Bazley's bounds for two particles on a sphere around a magnetic monopole, with van der Waals repulsion

Two charged particles on a sphere that is pierced evenly by five flux quanta have H = ½(π₁² + π₂²) + V, with V = 30/r⁶ along the chord r, for unit radius. The π are kinetic momenta, every Landau level is kept, and there is no Zeeman term. E is the lowest level with total angular momentum 0, whose states are spatially antisymmetric.

Bounds are rounded outwards (lower ones down, upper ones up). Gaps come from the printed numbers.

Write the state as f(r) times the free state in the lowest Landau level. On f, H = 5/2 + K + V, and means ⟨…⟩ have the weight r¹¹ on [0, 2]. Here Krᵏ = ¼k(k + 12) rᵏ − k(k + 10) rᵏ⁻², so Kr² = −24 + 7r². ⟨Krᵏ⟩ = 0 gives ⟨r⁻⁶⟩ = 1/32, ⟨r⁻⁴⟩ = 3/32, ⟨r⁻²⟩ = 3/10, ⟨r²⟩ = 24/7, ⟨r⁴⟩ = 12, ⟨r⁶⟩ = 128/3, ⟨r⁸⟩ = 768/5 and ⟨r¹⁰⟩ = 6144/11.

K has eigenfunctions f₀ = 1 and f₁ = 1 − (7/24)r², at 0 and 7, and ⟨f₁²⟩ = ⟨1 − (7/12)r² + (49/576)r⁴⟩ = 1 − 2 + 49/48 = 1/48. If P projects on the first n, Schwarz's inequality gives Bazley's V ≥ P(PV⁻¹P)⁻¹P. K plus this smaller operator is an n × n matrix with all other levels untouched, so its levels are lower bounds. V⁻¹ = r⁶/30 needs
⟨f₀|r⁶|f₀⟩ = ⟨r⁶⟩ = 128/3
⟨f₀|r⁶|f₁⟩ = ⟨r⁶ − (7/24)r⁸⟩ = 128/3 − 224/5 = −32/15
⟨f₁|r⁶|f₁⟩ = ⟨r⁶ − (7/12)r⁸ + (49/576)r¹⁰⟩ = 128/3 − 448/5 + 1568/33 = 32/55.
Normalized, V⁻¹ ≈ [[1.422, −0.4927], [−0.4927, 0.9309]], which is inverted before rounding.
n = 1 gives the level 30/(128/3) ≈ 0.703 < 7, so E − 5/2 ≥ 0.703.
For n = 2, inverting and adding K gives [[0.861, 0.456], [0.456, 8.315]], with lowest eigenvalue 4.588 − √(3.727² + 0.456²) ≈ 0.833 < 16, so E − 5/2 ≥ 0.833.

From above, ⟨1/r⁶ − (7/24)/r⁴⟩ = 1/32 − 7/256 = 1/256 and ⟨1/r⁶ − (7/12)/r⁴ + (49/576)/r²⟩ = 1/32 − 7/128 + 49/1920 = 1/480 give the Ritz matrix [[0.9375, 0.8119], [0.8119, 10.0000]], with lowest eigenvalue 5.46875 − √(4.53125² + 0.8119²) ≈ 0.865. Here are the bounds on E − 5/2, with gaps relative to V's shift of this level, about 0.857.
n | lower | upper | gap
1 | 0.703 | 0.938 | 27%
2 | 0.833 | 0.866 | 3.9%
4 | 0.85665 | 0.85704 | 0.046%
8 | 0.8569783 | 0.8569853 | 0.00082%
16 | 0.8569837835 | 0.8569837900 | 7.6×10⁻⁷%
Altogether 3.3569837835 ≤ E ≤ 3.3569837900.